Quantum Max Cut on a graph with 5 vertices and 6 edges

On 5 qubits, hᵢⱼ = (1 − SWAPᵢⱼ)/2 projects on a singlet. Bound the top eigenvalue λ of Σ hᵢⱼ over the 6 edges 1–2, 2–3, 2–5, 3–4, 3–5, 4–5.

Bounds are rounded outwards (lower ones down, upper ones up). Percentages come from the printed bounds, and the share of λ that the matching achieves is rounded down.

Any state's score bounds λ from below. A maximum cut, {1,3,5} | {2,4}, misses 3–5, and scores 5/2 as a product state. Singlets on the matching 2–5, 3–4 leave 1/4 on the other edges, and score 2 + 4/4 = 3.

From above, a star of d edges has Σh ≤ (d+1)/2, so the positive parts of 2⟨h⟩ − 1 form a fractional matching. Its dual, yᵢ + yⱼ ≥ 1 with y = 1 on {2} and 1/2 on {3,4,5} (0 elsewhere), gives λ ≤ (6 + 2.5)/2 = 4.25.

Squares of Hermitian operators are nonnegative, and expand by h² = h and {hᵢⱼ, hᵢₖ} = (hᵢⱼ + hᵢₖ − hⱼₖ)/2.
  (2 − (h₁₂ + h₂₃ + h₂₅))² = 4 − 2(h₁₂ + h₂₃ + h₂₅) − 0.5(h₁₃ + h₁₅ + h₃₅), weight 3
  (3 − 2(h₃₄ + h₃₅ + h₄₅))² = 9 − 6(h₃₄ + h₃₅ + h₄₅), weight 1
The weighted sum is ≥ 0, with constant 3×4 + 9 = 21. Dropping non-edges, each coefficient of −h should reach 6:
  1–2: 3×2 = 6
  2–3, 2–5: 3×2 = 6
  3–4, 4–5: 6
  3–5: 3×0.5 + 6 = 7.5
So λ ≤ 21/6 = 3.5.

Diagonalization certifies 3.45160 ≤ λ ≤ 3.45161. Measured from the lower end, the stars are 23% off and these squares 1.4%. At level k of a hierarchy, a semidefinite program finds the best sum of squares of degree-k polynomials in Paulis or swaps:
  Pauli level 1 (7 moments): λ ≤ 4.5001, 30% off
  swap level 1 (16 moments): λ ≤ 3.45161, <0.001% off
  Pauli level 2 (16 moments): λ ≤ 3.45161, <0.001% off
  swap level 2 (16 moments): λ ≤ 3.45161, <0.001% off

Total spin 5/2 scores 0. For each lower total spin S, the top eigenvalue, and its bound from swap level 1 with ⟨hS²⟩ = S(S+1)⟨h⟩ imposed:
  S = 3/2, irrep [4,1], dimension 5 − 1 = 4: x/2 ≈ 2.241, where x³ − 8x² + 18x − 10 = 0; bound 2.241
  S = 1/2, irrep [3,2], dimension 10 − 5 = 5: x/2 ≈ 3.452, where x³ − 14x² + 60x − 76 = 0; bound 3.452
Only S = 1/2 has a bound reaching λ.

By the printed squares alone, the matching achieves 3/3.5 ≥ 85.7% of λ.